Closed-form bounds for a C₂₂H₁₆ hydrocarbon with four hexagons in the Hubbard model

The molecule is C₂₂H₁₆, with the SMILES C=Cc1cccc2ccc3cc(-c4ccccc4)ccc3c12. Its 22 carbons, numbered in that order, have one π orbital each, and the 25 bonds are 1–2–…–18, 19–20–21–22, 3–22, 7–22, 10–21, 12–19 and 13–18. The Hamiltonian is H = −t Σ hᵢⱼ + U Σ nᵢ↑nᵢ↓, where hᵢⱼ = Σσ (c†ᵢσ cⱼσ + h.c.) hops along a bond. Here t = 1 and U = 2, so energies are in units of t.

We bracket E₀, the lowest energy of this finite lattice model with 22 π electrons, from the bond graph and its spectrum. Working figures are rounded, while bounds come from interval arithmetic.

Bounds are rounded outwards (lower ones down, upper ones up), and working figures to the nearest. Gaps and percentages come from the printed bounds.

The graph is bipartite, with the 11 atoms 1, 3, 5, 7, 9, 11, 13, 15, 17, 19 and 21 on one sublattice and 11 on the other, so by Lieb's theorem the ground state has spin 0. Its adjacency matrix A has no zero eigenvalues, and the eigenvalues are ±x, where y = x² solves y¹¹ − 25y¹⁰ + 265y⁹ − … − 100 = 0. So x = 2.4911, 2.2271, 1.9348, 1.6511, 1.4579, 1.2771, 1.1105, 1, 0.8534, 0.6098 and 0.5244. Dropping the repulsion gives E₀ ≥ −2Σx ≥ −30.275.

At half filling the repulsion equals Σ(nᵢ − 1)². Give each atom all of its repulsion and half of each hop. Its d neighbours act as one orbital with hopping √d/2, so that star's lowest energy is 0.5 − √(0.25 + d). With one of degree 1, 14 of degree 2 and seven of degree 3, E₀ ≥ −0.6181 − 14×1.0000 − 7×1.3028 = −23.7377.

Langer and Mattis's bound splits H − 11 by spin, into two copies of Tσ + 0.5Σsᵢ(nᵢσ − ½), where Tσ is one spin's hopping and sᵢ = 2nᵢ,−σ − 1 = ±1 is conserved. With s the diagonal matrix of those signs, each is at least −½tr√(A² + 0.25 − 0.5(As + sA)). Changing sign on one sublattice reverses only the last term, so by concavity it can be dropped:
E₀ ≥ 11 − tr√(A² + 0.25) ≈ 11 − 2(2.5408 + 2.2825 + 1.9984 + 1.7251 + 1.5413 + 1.3715 + 1.2179 + 1.1180 + 0.9891 + 0.7886 + 0.7246) = −21.5956, and the certified bound is E₀ ≥ −21.596.

From above, the free determinant has double occupancy 1/4 on each atom, so E₀ ≤ 11 − 2Σx ≤ −19.274.

The free determinant Φ can also be mixed with Σ(nᵢ↑ − ½)(nᵢ↓ − ½)Φ. Φ's bond orders pᵢⱼ = (sign A)ᵢⱼ are 0.903 (1–2), 0.420 (2–3), 0.638 (3–4), 0.536 (3–22), 0.639 (4–5), 0.695 (5–6), 0.571 (6–7), 0.506 (7–8), 0.547 (7–22), 0.774 (8–9), 0.505 (9–10), 0.585 (10–11), 0.534 (10–21), 0.655 (11–12), 0.372 (12–13), 0.576 (12–19), 0.618 (13–14), 0.677 (14–15), 0.660 (15–16), 0.715 (19–20), 0.579 (20–21) and 0.477 (21–22) up to symmetry. Before rounding, they have Σp⁴ = 4.151 over all pairs and Σp³ = 6.104 over bonds. By Wick's theorem the new state has norm² v = (22 + 2×4.151)/16 = 1.894, and lies (30.274 + 2×6.104)/(4v) = 5.607 above Φ. This two-state mixture has about −19.274 + 2.8035 − √(2.8035² + 4v), and gives E₀ ≤ −20.399.

With the two-state mixture, −21.596 ≤ E₀ ≤ −20.399, a gap of 5.9% of that state's binding energy from separate atoms. Redoing the closed-form constructions at other U gives:

U | E₀ ≥ | ≤ free determinant | ≤ two-state mixture | gap to the best of these
0.25 | −28.939 | −28.899 | −28.920 | 0.066%
0.5 | −27.681 | −27.524 | −27.607 | 0.27%
1 | −25.389 | −24.774 | −25.093 | 1.2%
3 | −18.638 | −13.774 | −15.961 | 17%
4 | −16.295 | −8.274 | −11.648 | 40%